Exactly solvable pieces for the spin-1 Heisenberg model on a six-coordinated hexagonal net, J = (−1/2, 1/4, 1)

Spins 1 sit on an infinite six-coordinated hexagonal net. Its 3D cell has six sites (A1 to A6), and A3(−1,−1,−1) is A3 shifted by (−1,−1,−1) cells. Each cell's 18 bonds form three symmetry classes:
class 1, J₁ = −1/2: A1–A3(−1,−1,−1), A1–A4, A2–A4(1,0,−2), A2–A6, A3–A5(0,0,−1), A5–A6(0,1,−1) (making chains)
class 2, J₂ = 1/4: A1–A6, A1–A6(0,0,−1), A2–A3, A2–A3(0,0,−1), A4–A5, A4–A5(0,0,1) (making chains)
class 3, J₃ = 1: A1–A2, A1–A5, A2–A5(0,0,−1), A3–A4(1,0,−1), A3–A6(1,1,0), A4–A6(0,1,0) (making chains)
H = Σ J Sᵢ·Sⱼ counts each bond once, with ħ = 1. Bound the ground-state energy per site, e.

Decimal bounds are rounded outwards (lower ones down, upper ones up). Gaps and percentages come from the printed numbers.

Let cₖ be the mean of ⟨S·S⟩ over class k. The classes have 1, 1 and 1 bonds per site, so e = −(1/2)c₁ + (1/4)c₂ + c₃. An operator inequality on a small piece, averaged over its symmetry copies, constrains c₁, c₂ and c₃ in any state. Minimizing e under such constraints gives a lower bound. A piece's sites are numbered as listed, and a sum of spins shares its letter with its quantum number.

Single bonds allow −2 ≤ c₁, c₂, c₃ ≤ 1, so e ≥ −3, with the optimum c = (1, −2, −2).

Stars.
(a) On the two-arm star {A1, A2, A5}, K = S₂+S₃ and T = S₁+K give S₁·K = (1/2)T(T+1) − (1/2)K(K+1) − 1, with minimum −3 at (K, T) = (2, 1) (next −2 at (1, 0), then −1 at (1, 1) and (2, 2)). Its two bonds of class 3 give 2c₃ ≥ −3, which the last optimum's −4 violates.
(b) On the three-arm star {A1, A2, A5, A6}, K = S₂+S₃+S₄ and T = S₁+K give S₁·K = (1/2)T(T+1) − (1/2)K(K+1) − 1, with minimum −4 at (K, T) = (3, 2) (next −3 at (2, 1), then −2 at (1, 0)). Its bonds 1–4 (class 2) and 1–2, 1–3 (class 3) give c₂ + 2c₃ ≥ −4, which the last optimum's −6 violates.
By c₁ ≤ 1, (a) and (b), e = (1/2)(−c₁) + (1/4)(2c₃) + (1/4)(c₂ + 2c₃) ≥ −1/2 − 3/4 − 1 = −9/4, now at c = (1, −1, −3/2).

Simplices gain nothing, as c = (1, −1, −3/2) still satisfies the one inequality kept for these pieces: c₁ + c₂ + c₃ ≥ −3, from equal weights on the triangle {A1, A2, A6}.

Pieces with weighted inner bonds.
(c) On the triangle {A1, A6(0,0,−1), A3(−1,−1,−1)}, K = S₂+S₃ and T = S₁+K give −S₁·K + S₂·S₃ = −(1/2)T(T+1) + K(K+1) − 1, with minimum −2 at (K, T) = (0, 1) and (1, 2) (next −1 at (2, 3), then 0 at (1, 1)). Its bonds 1–3 (class 1), 1–2 (class 2) and 2–3 (class 3), counted with their weights, give −c₁ − c₂ + c₃ ≥ −2, which the last optimum's −3/2 satisfies.
They gain nothing, as c = (1, −1, −3/2) still satisfies all 101 inequalities kept for these pieces. The others aren't listed here.

Trial states give upper bounds.
Point the spins in a plane, with A1 at 0°, A2 at 150°, A3 at 285°, A4 at 345°, A5 at 210°, A6 at 135°, and turn them by 0°, 0° and 270° per cell along the three axes. Then c₁ = cos 15°, c₂ = cos 135° and c₃ = cos 150°, so e ≤ −1.5257.
Put A2, A5 and A6 down and A1, A3 and A4 up, reversing with each step along the third axis. Then 3 of 6, 3 of 6 and 6 of 6 bonds are antiparallel, so c = (0, 0, −1) and e ≤ −1.
On each antiparallel bond of class 3, with i up and j down, now apply exp(−2iθ SˣᵢSʸⱼ), and write s = sin θ, u = cos θ. These gates commute, and a partner of spin S shortens a site's mean spin by u^(2S). Summing 2S over a site's partners gives m = 4. With g = uᵐ⁻¹, a gated bond's ⟨S·S⟩ is multiplied by gᵢgⱼ + s(gᵢ + gⱼ), and any other's by u^(2S) for each partner that its ends don't share:
  c₁ = 0
  c₂ = 0
  c₃ = −u⁶ − 2su³
At s = 0.27, c ≈ (0, 0, −1.278896) and e ≤ −1.2788.

Each row keeps the pieces above it, except in the last column. Gaps run from the exact fractions above to the −1.5257 of the coplanar state, relative to its magnitude.
pieces added | inequalities kept for these pieces (the strongest for each left side) | e ≥ | gap | e ≥ from these and single bonds
single bonds | 6 | −3.0000 | 97% | −3.0000
stars | 16 | −2.2500 | 47% | −2.2500
simplices | 1 | −2.2500 | 47% | −3.0000
pieces with weighted inner bonds | 101 | −2.2500 | 47% | −2.3334
The last column also rests on:
  c₁ + 2c₂ + 4c₃ ≥ −7, from weights 2 (1–2, 1–3, 1–4) and 1 (3–4) on the tailed triangle {A1, A5, A2, A6}
  for pieces with weighted inner bonds, e = (13/24)(−c₁) + (1/6)(−c₁ − c₂ + c₃) + (5/24)(c₁ + 2c₂ + 4c₃) ≥ −13/24 − 1/3 − 35/24 = −7/3
Of the inequalities kept in all rows together, 113 aren't printed above, as no bound in the table needs them.

So −2.2500 ≤ e ≤ −1.5257. The coplanar state, with c ≈ (0.9659, −0.7071, −0.8660), leaves slack 0.0341 in c₁ ≤ 1, 1.2680 in (a) and 1.5609 in (b). Multiplied by 1/2, 1/4 and 1/4, that is 2%, 44% and 54% of the gap of 0.7243. With e ≤ −1.5257, single bonds and the lettered inequalities force c₁ ≥ −0.449; c₂ ≤ 0.300; −1.500 ≤ c₃ ≤ −0.525.